A particle in a polyiamond of 17 triangles

·· ·· ·· ▲A ▼B ··
·· ▼C ▲D ▼E ▲F ▼G
▼H ▲I ▼J ▲K ▼L ··
▲M ▼N ▲O ▼P ▲Q ··

These equilateral triangles of side 1 are joined along their common edges. Bound the lowest eigenvalue λ₁ of the continuum −∇² with hard walls. Where is the particle?

Bounds are rounded outwards (lower ones down, upper ones up), and the tabulated levels μ are rounded down. Gaps come from the printed bounds.

The area is 17√3/4, so Faber–Krahn gives λ₁ ≥ 2.468. Along the three lattice directions, chord lengths ℓ are at most (4, 3, 3) in D and J; (3, 3, 3) in K and P; (4, 3, 2) in E, I and N. Each chord costs at least π²/ℓ², |∇ψ|² is 2/3 of the three squared derivatives' sum, and no triangle, listed or not, has a smaller Σ1/ℓ² than the first, so λ₁ ≥ (2π²/3)(1/16 + 1/9 + 1/9) ≥ 1.873.

Crouzeix–Raviart functions are linear on each triangle and match only at edge midpoints. Their lowest level μ obeys μu = 16u − 4s, where s sums u over the other edges of an edge's two triangles. By Collatz–Wielandt, the largest s/u for any positive u on the 18 inner edges bounds μ from below:

edge | u | s | s/u ≤
AB | 13 | 43 | 3.308
AE | 43 | 13 + 71 + 57 = 141 | 3.280
CD | 48 | 71 + 89 = 160 | 3.334
DE | 71 | 43 + 48 + 89 + 57 = 237 | 3.339
DJ | 89 | 48 + 71 + 86 + 92 = 297 | 3.338
EF | 57 | 43 + 71 + 31 + 45 = 190 | 3.334
FG | 31 | 57 + 45 = 102 | 3.291
FL | 45 | 57 + 31 + 62 = 150 | 3.334
HI | 45 | 86 + 61 = 147 | 3.267
IJ | 86 | 89 + 45 + 61 + 92 = 287 | 3.338
IN | 61 | 45 + 86 + 31 + 41 = 203 | 3.328
JK | 92 | 89 + 86 + 62 + 70 = 307 | 3.337
KL | 62 | 45 + 92 + 70 = 207 | 3.339
KP | 70 | 92 + 62 + 44 + 35 = 233 | 3.329
MN | 31 | 61 + 41 = 102 | 3.291
NO | 41 | 61 + 31 + 44 = 136 | 3.318
OP | 44 | 70 + 41 + 35 = 146 | 3.319
PQ | 35 | 70 + 44 = 114 | 3.258

So μ ≥ 16 − 4×207/62 = 82/31, from KL. Liu's bound 1/λ₁ ≤ 1/μ + (0.1893h)² allows for what such functions miss on triangles of side h. With h = 1 it gives λ₁ ≥ 2.416. From above, take a continuous piecewise linear ψ with these values on the lattice with h = 1/2, where dots lie on the wall:

                 ·   ·   ·
               ·   1   ·
     ·   ·   ·   5   ·   ·   ·
       ·   6  12  10   4   ·
 ·   ·   ·  15  17  10   ·
   ·   6  15  20  13   ·
     ·  11  17  14   ·
   ·   4   9  10   5   ·
 ·   ·   ·   ·   ·   ·   ·

With Σψ² = 2594 and Σψψ′ = 5987 over neighbouring pairs, λ₁ ≤ 32(7782 − 5987)/(7782 + 5987) ≤ 4.172. On finer meshes, the same two methods give:

h | edges | μ | lower | upper | gap/upper | time
1/2 | 87 | 3.268 | 3.175 | 4.165 | 24% | 8 ms
1/4 | 378 | 3.485 | 3.458 | 3.795 | 8.9% | 10 ms
1/8 | 1572 | 3.567 | 3.559 | 3.682 | 3.3% | 30 ms
1/16 | 6408 | 3.598 | 3.596 | 3.644 | 1.3% | 0.2 s (also bounding λ₂ to λ₅)

Given λ₂ ≥ 6.71 from the last mesh, Lehmann–Goerisch with 1869 quartic functions narrows this to 3.61957 ≤ λ₁ ≤ 3.61979.

From the largest down, the probabilities in the best trial state, and in brackets those of the Crouzeix–Raviart eigenvector at h = 1 (both uncertified), are J 21.7% (20.2%), K 18.7% (14.6%), D 10.4% (13.0%), I 9.5% (10.9%), E 7.6% (8.5%), P 7.5% (6.6%), F 6.2% (5.2%), L 6.0% (5.0%), N 5.8% (5.2%), O 4.3% (2.9%), A 0.5% (1.6%), C 0.5% (2.0%) and the other five together 1.3% (4.3%).